H₂⁺ at a bond length of 4 in a spheroidal cavity and in an electric field: a moment bootstrap for the energy, and which identities to add

An electron moves around two fixed nuclei on the z axis: A, of charge 1, at z = −2, and B, of charge 1, at z = 2. Its distances are a from A and b from B. An electric field of −0.6 is parallel to z. A hard wall confines it to a + b ≤ 8. E is the ground-state energy. In atomic units, without the constant Coulomb energy between A and B,
  H = −∇²/2 + V, with V = −1/a − 1/b − 3z/5.
A large variational calculation gives E ≈ −1.82362 (computed). The task is to prove a lower bound without a basis set.

Use the prolate spheroidal coordinates λ = (a + b)/4 and μ = (a − b)/4, and let p = λ² − μ², so that 1 ≤ λ ≤ 2, −1 ≤ μ ≤ 1 and V = −λ/p − 6λμ/5. The lowest state is unique and has no nodes, so it is a function of λ and μ. With Δ = ∇²,
  |∇λ|² = (λ² − 1)/(4p), |∇μ|² = (1 − μ²)/(4p), ∇λ·∇μ = 0, Δλ = λ/(2p), Δμ = −μ/(2p).

Let ψ be the lowest state, ⟨X⟩ the mean of X with weight |ψ|², and g = ∇ ln ψ. For any function f, ⟨f(H − E)⟩ = 0, which after integrating by parts reads
  ⟨f|g|²/2 + f(V − E) − Δf/4⟩ = 0.
For any vector field Y, integrating by parts gives
  ⟨Y·g + div Y/2⟩ = 0,
where div(h∇v) = ∇h·∇v + hΔv. Here Y and ∇f must stay bounded near the charges, have no jumps, and grow at most like a power, so that no boundary term is left. The bootstrap keeps a few of these identities, forgets that they come from a wave function, and allows any probability distribution of the configuration and of g that satisfies them. The bound is the lowest energy of any allowed distribution. An identity that this distribution already satisfies can't improve it alone. One that it violates may not either, if other distributions tie with it. To prove a bound, add the identities with multipliers, so that f and Y become sums. Completing the square in g gives
  ⟨f(V − E) − Δf/4 + div Y/2 − |Y|²/(2f)⟩ ≤ 0, provided that f ≥ 0.
So if the function in these brackets is nowhere negative with E₀ in place of E, then (E − E₀)⟨f⟩ ≥ 0, and E ≥ E₀. “Proved” means that this was verified rigorously for all configurations by Bernstein subdivision. Proved bounds are rounded down, and the gaps and their percentages come from the bounds and E as printed. Limits are for ε → 0⁺, and a vanishing probability can still add to a mean that is large there. The distributions are rounded, so they meet even the kept identities only to within about 3% of their terms.

Each round scans a list of 28 simple identities for single additions, taking each f with its matching Y. It also looks for groups, by adding all the identities up to some degree and, if they gain, dropping the least useful in turn. It sets aside additions that gain too little, are numerically doubtful, or would bring more than 6 new identities or 17 in all. Of the rest it keeps the one with the largest estimate of ln(old gap/new gap)/(n + 1), even if another has a better bound. Here n is the number of identities added, and the gap is to the computed E. Any other additions shown are picked afterwards, and only if their bounds are worse and don't nearly tie. The tests on the distributions also come afterwards, and play no part in the choice.

Start with (1) and (2):
  (1) f = 1: ⟨|g|²⟩/2 − ⟨λ/p⟩ − 6⟨λμ⟩/5 − E = 0.
  (2) Y = ∇λ: ⟨∇λ·g⟩ + ⟨λ/p⟩/4 = 0.
With f = 1 and Y = 4∇λ, E ≥ −4.4 is proved, which leaves a gap of 2.6 to the computed E.
The allowed distribution with the lowest energy is about this one (computed), which no wave function has:
  probability 1 at λ = 2, μ = 1 (at the wall, on the axis, 2.0 from B), with g = −4∇λ
  probability 6.7ε at λ = 1 + ε, μ = 1 (at B), with g = −4∇λ

Round 1. Some of the candidate identities, tested on this distribution with E = −4.4:
  (3) Y = λ∇μ: ⟨λ∇μ·g⟩ − ⟨λμ/p⟩/4 = 0.
    Here the left side is 0 − 1.00 ≈ −1.00.
  (4) Y = λμ∇μ: ⟨λμ∇μ·g⟩ + ⟨λ/p⟩/8 − 3⟨λμ²/p⟩/8 = 0.
    Here the left side is 0 + 0.50 − 1.51 ≈ −1.01.
  (5) Y = ∇μ: ⟨∇μ·g⟩ − ⟨μ/p⟩/4 = 0.
    Here the left side is 0 − 0.921 ≈ −0.921.
  (6) Y = μ∇μ: ⟨μ∇μ·g⟩ + ⟨1/p⟩/8 − 3⟨μ²/p⟩/8 = 0.
    Here the left side is 0 + 0.46 − 1.38 ≈ −0.92.
  (7) f = λ: ⟨λ|g|²⟩/2 − ⟨λ/p⟩/8 − ⟨λ²/p⟩ − 6⟨λ²μ⟩/5 − E⟨λ⟩ = 0.
    Here the left side is 4.00 − 0.50 − 4.68 − 4.80 + 8.80 ≈ 2.82.
  (8) Y = λ∇λ: ⟨λ∇λ·g⟩ + 3⟨λ²/p⟩/8 − ⟨1/p⟩/8 = 0.
    Here the left side is −2.00 + 1.76 − 0.46 ≈ −0.70.
Adding identities to those kept so far would give (computed):
  (3): no gain (meaning under about 1% of what is left to gain)
  (4): E ≥ −2.67
  (5): no gain
  (6): E ≥ −2.75
  (7) and (8): E ≥ −3.57
Keep (4). With f = 1 and Y = 1.4∇λ − 3λμ∇μ, E ≥ −2.68 is proved, which leaves a gap of 0.86.
The allowed distribution with the lowest energy is about this one (computed), which no wave function has:
  probability 0.88 at λ = 2, μ = 0.9 (at the wall, 2.2 from B), with g = −1.4∇λ + 5.4∇μ
  probability 0.12 at λ = 1, μ = 0.89 (between A and B, 0.22 from B), with g = −1.4∇λ + 2.67∇μ

Round 2. Some of the candidate identities, tested on this distribution with E = −2.68:
  (8) as above.
    Here the left side is −0.579 + 0.630 − 0.107 ≈ −0.056.
  (3) as above.
    Here the left side is 0.222 − 0.253 ≈ −0.031.
  (9) Y = μ²∇μ: ⟨μ²∇μ·g⟩ + ⟨μ/p⟩/4 − ⟨μ³/p⟩/2 = 0.
    Here the left side is 0.121 + 0.190 − 0.304 ≈ 0.007.
  (10) f = λ²: ⟨λ²|g|²⟩/2 + ⟨1/p⟩/8 − 3⟨λ²/p⟩/8 − ⟨λ³/p⟩ − 6⟨λ³μ⟩/5 − E⟨λ²⟩ = 0.
    Here the left side is 1.68 + 0.11 − 0.63 − 2.78 − 7.73 + 9.76 ≈ 0.41.
  (11) Y = λ²∇λ: ⟨λ²∇λ·g⟩ + ⟨λ³/p⟩/2 − ⟨λ/p⟩/4 = 0.
    Here the left side is −1.16 + 1.39 − 0.28 ≈ −0.05.
  (7) as above.
    Here the left side is 0.89 − 0.14 − 1.68 − 3.93 + 5.04 ≈ 0.18.
  (12) Y = λ²∇μ: ⟨λ²∇μ·g⟩ − ⟨λ²μ/p⟩/4 = 0.
    Here the left side is 0.363 − 0.377 ≈ −0.014.
  (5) as above.
    Here the left side is 0.151 − 0.190 ≈ −0.039.
Adding identities to those kept so far would give (computed):
  (7) and (8): E ≥ −2.66
  (3): no gain
  (3), (8), (9), (10), (11) and (12): E ≥ −2.11
  (5): no gain
Keep (3), (8), (9), (10), (11) and (12). Leaving one of them out would give, for example (computed):
  (3), (8), (9), (10) and (11) alone: E ≥ −2.25
  (3), (8), (9), (10) and (12) alone: E ≥ −2.52
With f = 1 − 0.19λ² and Y = (6.29 − 7λ + 2.1λ²)∇λ + (−3.9λ + 2λ² − 1.67λμ + 1.9μ²)∇μ, E ≥ −2.12 is proved, which leaves a gap of 0.30.
The allowed distribution with the lowest energy is about this one (computed), which no wave function has:
  probability 0.72 at λ = 1.456, μ = 0.78 (1.4 from B), with g = −0.92∇λ + 3.65∇μ
  probability 0.21 at λ = 2, μ = 1 (at the wall, on the axis, 2.0 from B), with g = −2.88∇λ + 5.17∇μ
  probability 0.051 at λ = 1.08, μ = 1 (on the axis, 0.16 from B), with g = −1.52∇λ + 2.29∇μ
  probability 0.01 at λ = 2, μ = −0.7 (at the wall, 2.6 from A), with g = −2.9∇λ − 14.5∇μ
  probability 0.009 at λ = 2, μ = 0.93 (at the wall, 2.1 from B), with g = −2.88∇λ + 5.26∇μ
  probability 0.1ε at λ = 1, μ = ε − 1 (at A), with g = −1.72∇λ − 2.06∇μ

Round 3. Some of the candidate identities, tested on this distribution with E = −2.12:
  (6) as above.
    Here the left side is 0.137 + 0.114 − 0.270 ≈ −0.019.
  (5) as above.
    Here the left side is 0.165 − 0.175 ≈ −0.010.
Adding identities to those kept so far would give (computed):
  (6): E ≥ −2.063
  (5): E ≥ −2.091
Keep (6). With f = 1 − 0.21λ² and Y = (4.3 − 4.7λ + 1.4λ²)∇λ + (−3.26λ − 1.6μ + 1.6λ² − 0.37λμ + 1.66μ²)∇μ, E ≥ −2.08 is proved, which leaves a gap of 0.26.
The allowed distribution with the lowest energy is about this one (computed), which no wave function has:
  probability 0.388 at λ = 1.58, μ = 1 (on the axis, 1.2 from B), with g = −0.78∇λ + 3.53∇μ
  probability 0.38 at λ = 1.227, μ = 0.74 (0.97 from B), with g = −0.94∇λ + 3.22∇μ
  probability 0.2 at λ = 2, μ = 0.76 (at the wall, 2.5 from B), with g = −3.13∇λ + 5.87∇μ
  probability 0.028 at λ = 2, μ = 1 (at the wall, on the axis, 2.0 from B), with g = −3.13∇λ + 5∇μ
  probability 0.004 at λ = 2, μ = −0.7 (at the wall, 2.6 from A), with g = −3.1∇λ − 14.6∇μ
  probability 0.2ε at λ = 1 + ε, μ = 1 (at B), with g = −1.27∇λ + 2.49∇μ
  probability 0.031ε at λ = 1, μ = ε − 1 (at A), with g = −1.27∇λ − 2.49∇μ

Round 4. Some of the candidate identities, tested on this distribution with E = −2.08:
  (5) as above.
    Here the left side is 0.179 − 0.173 ≈ 0.006.
  (7) as above.
    Here the left side is 1.11 − 0.14 − 1.64 − 2.52 + 3.21 ≈ 0.02.
  (13) f = λ³: ⟨λ³|g|²⟩/2 + 3⟨λ/p⟩/8 − 3⟨λ³/p⟩/4 − ⟨λ⁴/p⟩ − 6⟨λ⁴μ⟩/5 − E⟨λ³⟩ = 0.
    Here the left side is 3.59 + 0.43 − 1.82 − 3.73 − 7.07 + 8.50 ≈ −0.10.
  (14) Y = λ³∇λ: ⟨λ³∇λ·g⟩ + 5⟨λ⁴/p⟩/8 − 3⟨λ²/p⟩/8 = 0.
    Here the left side is −1.68 + 2.33 − 0.61 ≈ 0.04.
  (15) Y = λ³∇μ: ⟨λ³∇μ·g⟩ − ⟨λ³μ/p⟩/4 = 0.
    Here the left side is 0.540 − 0.518 ≈ 0.022.
  (16) Y = λμ∇λ: ⟨λμ∇λ·g⟩ + 3⟨λ²μ/p⟩/8 − ⟨μ/p⟩/8 = 0.
    Here the left side is −0.411 + 0.520 − 0.086 ≈ 0.023.
  (17) f = μ: ⟨μ|g|²⟩/2 + ⟨μ/p⟩/8 − ⟨λμ/p⟩ − 6⟨λμ²⟩/5 − E⟨μ⟩ = 0.
    Here the left side is 0.48 + 0.09 − 0.96 − 1.39 + 1.76 ≈ −0.02.
  (18) Y = μ∇λ: ⟨μ∇λ·g⟩ + ⟨λμ/p⟩/4 = 0.
    Here the left side is −0.235 + 0.240 ≈ 0.005.
Adding identities to those kept so far would give (computed):
  (5), (7), (13), (14) and (15): E ≥ −1.957
  (5): no gain
  (16): no gain
  (17) and (18): no gain
Keep (5), (7), (13), (14) and (15). Leaving one of them out would give, for example (computed):
  (5), (7), (13) and (15) alone: E ≥ −1.972
With f = 1 − 2.1λ + 1.6033λ² − 0.4λ³ and Y = (0.6596 − 1.57λ + 1.44λ² − 0.4λ³)∇λ + (−4.6 + 10.48λ − 0.3μ − 8.1λ² + 0.052λμ + 0.21μ² + 2λ³)∇μ, E ≥ −1.97 is proved, which leaves a gap of 0.15.
One more round was tried, but did not end in a better proved bound.

With 15 identities, the gap is 5.7% of the first one.